Sums of squares for a spin-½ chain with XIX and ZZZ terms

Each site n ∈ ℤ has a spin ½, with Pauli matrices Xₙ, Yₙ, Zₙ, and

H = Σₙ [−XₙXₙ₊₂ + 0.25 ZₙZₙ₊₁Zₙ₊₂].

Bound the ground-state energy per site, e, by writing H as a constant plus squares.

Bounds are rounded outwards (lower ones down, upper ones up), but values after ≈ are rounded to the nearest. Gaps come from the printed numbers, unless stated otherwise.

Term by term, e ≥ −1.25. Anticommuting terms do better: (−X₁X₃ + 0.25Z₂Z₃Z₄)² = 1.0625, so e ≥ −√1.0625 ≥ −1.031.

A square A†A has a nonnegative mean, and a Pauli string's lies in [−1, 1]. Write ≃ for equality once summed over translates.
A = X₁Z₂ − Z₂X₃ − iY₁Z₃ + iZ₁Y₃ has A†A = 4 − 4X₁X₃ + 4Y₁Z₂Y₃ + 4Z₁Z₂Z₃.
B = 9 − 6X₁X₃ − 3X₂X₄ + Z₂Z₃Z₄ + Z₃Z₄Z₅ has B†B = 128 − 108X₁X₃ − 54X₂X₄ + 2Z₂Z₅ + 6Y₂Z₃Y₄ + 18Z₂Z₃Z₄ + 18Z₃Z₄Z₅ + 36X₁X₂X₃X₄ ≃ 128 − 162X₁X₃ + 2Z₁Z₄ + 6Y₁Z₂Y₃ + 36Z₁Z₂Z₃ + 36X₁X₂X₃X₄.
C = 4X₁X₃ − 4X₂X₄ + Z₁Z₂Z₃ − Z₂Z₃Z₄ has C†C = 34 − 2Z₁Z₄ − 8Y₁Z₂Y₃ − 8Y₂Z₃Y₄ − 32X₁X₂X₃X₄ ≃ 34 − 2Z₁Z₄ − 16Y₁Z₂Y₃ − 32X₁X₂X₃X₄.
The summand of H is then ≃ (5/368) A†A + (1/184) B†B + (1/184) C†C − 43/46 − (3/46) X₁X₃ − (1/46) X₁X₂X₃X₄, so e ≥ −43/46 − 3/46 − 1/46 = −47/46 ≈ −1.0217.

Matrix-product states of bond dimension χ give e ≤ −1.0039 (χ = 2), −1.00783 (χ = 4) and −1.00784 (χ = 8 to 32). From its unrounded means, the best has ⟨A†A⟩ = 0.028, ⟨B†B⟩ = 1.1 and ⟨C†C⟩ = 1.25. With their weights these contribute 0.0004 + 0.0060 + 0.0068 = 0.0132 to its excess of about 0.0139 over −47/46, and the leftover strings the rest. The best product state found has −1.00000, which puts the correlation energy at about 0.00784. Gaps to −1.00784 below are fractions of that.

A semidefinite program finds the best squares built from all strings, of limited length, in a window of sites, with leftover terms of H bounded by their size:

most factors | most sites spanned | window | strings | e ≥ | gap | time
1 | 1 | 4 | 13 | −1.25 | 31× | 0.02 s
1 | 1 | 12 | 37 | −1.25 | 31× | 0.02 s
2 | 2 | 4 | 40 | −1.031 | 295% | 0.04 s
2 | 2 | 10 | 112 | −1.031 | 295% | 0.05 s
2 | 3 | 6 | 100 | −1.0176 | 124% | 0.06 s
3 | 3 | 4 | 112 | −1.031 | 295% | 0.04 s
3 | 3 | 6 | 208 | −1.0176 | 124% | 0.08 s
2 | 3 | 10 | 184 | −1.0157 | 100% | 0.1 s
3 | 3 | 8 | 304 | −1.0115 | 47% | 0.2 s
3 | 3 | 12 | 496 | −1.0110 | 40% | 0.5 s
3 | 4 | 6 | 397 | −1.0176 | 124% | 0.2 s
4 | 4 | 6 | 640 | −1.0176 | 124% | 0.4 s
4 | 4 | 8 | 1024 | −1.00836 | 6.6% | 3 s

So −1.00836 ≤ e ≤ −1.00784. The lower bound comes from the row (4, 4, 8), by a separate certificate that is not printed. The row (3, 3, 12) falls from −1.0110 to −1.0113 when the squares may not use Yₙ anywhere, −1.0113 without Xₙ, −1.0113 without XₙZₙ₊₁, −1.0113 without ZₙXₙ₊₁, −1.0113 without XₙYₙ₊₁Xₙ₊₂ and −1.0111 without XₙXₙ₊₁Xₙ₊₂. Dropping Zₙ or XₙYₙ₊₂ alone widens its unrounded gap by under 1%. Other strings, which it uses no more than these, were not tested.

uncertified mean | best row's optimum | trial state
XₙXₙ₊₂ | 0.991 | 0.992
ZₙZₙ₊₁Zₙ₊₂ | −0.069 | −0.063
ZₙZₙ₊₃ | 0.009 | 0.006
YₙZₙ₊₁Yₙ₊₂ | 0.068 | 0.062
XₙXₙ₊₁Xₙ₊₂Xₙ₊₃ | 0.991 | 0.992